Slowest relaxation of a stirred mixture of 3 species

N particles react by
2A ⇌ A + B, k = 1 forward, 1 back
2A ⇌ 2B, k = 1 forward, 1 back
2A ⇌ B + C, k = 2 forward, 1 back
A + B ⇌ 2B, k = 1 forward, 1 back
A + C ⇌ 2B, k = 1 forward, 2 back
at rates k·nn′/N, or k·n(n − 1)/N for like reactants. Bound the master equation's least nonzero decay rate Δ, over all compositions, as N → ∞.

All bounds are rounded outwards (lower ones down, upper ones up). The percentage width comes from the printed bounds.

Write dp/dt = −Hp/N. Detailed balance holds at A:B:C = 1:1:2, so H is similar to a sum of positive terms hᵢⱼ, one for each pair of particles. Two particles: H = [[8,−1,0,−2,−1], [−2,2,0,−2,0], [0,0,1,−4,0], [−2,−1,−1,8,0], [−4,0,0,0,1]] on AA,AB,AC,BB,BC; and H = 0 on any other pair. So a pair term has norm at most 10.425.

Upper bounds. The fractions obey a′ = −7a² − ac + 5b² + 2bc, b′ = 5a² + 2ac − 7b² − bc, c′ = 2a² − ac + 2b² − bc. Near an equilibrium, linear observables are eigenfunctions up to an error of order 1/√N, so each nonzero eigenvalue x of the linearized dynamics is at least Δ. Among the species present, its matrix is minus the Jacobian. For absent species it is instead minus the rate matrix of one such particle in that background, which counts as lost when a reaction leaves two of them. For example, by composition A:B:C,
0:0:1 has [[1,0,0], [0,1,0], [0,0,0]], x(x − 1)² = 0, so Δ ≤ 1.
1:1:2 has [[16,−14,−1], [−14,16,−1], [−2,−2,2]]/4, x(x − 1)(2x − 15) = 0, so Δ ≤ 1.

Lower bounds. H² sums products of pair terms that coincide (≥ 0), share one particle (T) or are disjoint (R ≥ 0). If T + tR ≥ κH for n particles and some fixed t, averaging over the n-subsets of N particles gives T + tR(n − 3)/(N − 3) ≥ κH(N − 2)/(n − 2). For large N the left side is at most H², so Δ ≥ κ/(n − 2). For n = 3, κ is the least generalized eigenvalue away from the zero mode. On the class of connected states on which H acts:
AAA,AAB,AAC,ABB,ABC,ACC,BBB,BBC,BCC: H = [[24,−2,0,−2,−1,0,0,0,0], [−6,12,0,−4,0,0,−6,−2,0], [0,0,10,−4,−1,0,0,−2,−2], [−6,−4,−2,12,0,0,−6,0,0], [−12,0,−2,0,4,0,−12,−2,0], [0,0,0,0,0,2,0,−4,0], [0,−2,0,−2,−1,0,24,0,0], [0,−4,−2,0,−1,−2,0,10,0], [0,0,−4,0,0,0,0,0,2]], T = [[390,−48,2,−34,−19,0,36,6,0], [−144,102,8,−40,10,4,−102,−26,0], [12,16,38,−52,−4,0,36,−8,−6], [−102,−40,−26,102,10,0,−144,8,4], [−228,40,−8,40,26,0,−228,−8,0], [0,16,0,0,0,2,0,−12,0], [36,−34,6,−48,−19,0,390,2,0], [36,−52,−8,16,−4,−6,12,38,0], [0,0,−12,16,0,0,0,0,2]], (8κ⁴ − 187κ³ + 795κ² − 389κ − 939)(20κ⁴ − 539κ³ + 4115κ² − 8149κ + 2145) = 0, κ = −0.8098
That proves nothing.

Lower bounds on Δ as n grows. Knabe's version uses only the n-particle gap ε and the pair term's norm, and the other columns are κ/(n − 2):
n | largest matrix | gap ε of H ≥ | Knabe (ε − 10.425)/(n − 2) | t = 0 | t = 1 | t = 100 | seconds
3 | 9 | 1.218 | none | fails (≈ −0.81) | fails (≈ −0.81) | fails (≈ −0.81) | 0.01
4 | 14 | 1.917 | none | fails (≈ −0.60) | fails (≈ −0.48) | 0.249 | 0.02
5 | 20 | 2.661 | none | fails (≈ −0.47) | fails (≈ −0.29) | 0.436 | 0.02
7 | 35 | 4.054 | none | fails (≈ −0.31) | fails (≈ −0.059) | 0.674 | 0.02
10 | 65 | 5.848 | none | fails (≈ −0.18) | 0.155 | 0.866 | 0.04
15 | 135 | 9.841 | none | fails (≈ −0.072) | 0.392 | 0.970 | 0.08
25 | 350 | 20.14 | 0.422 | 0.0206 | 0.673 | 0.9954 | 0.8

So 0.9954 ≤ Δ ≤ 1, a width of 0.46% of the upper bound. A worst state (uncertified) at n = 25, t = 100 has mean composition 13:13:74%, against 25:25:50% for the nearest tied best equilibrium above.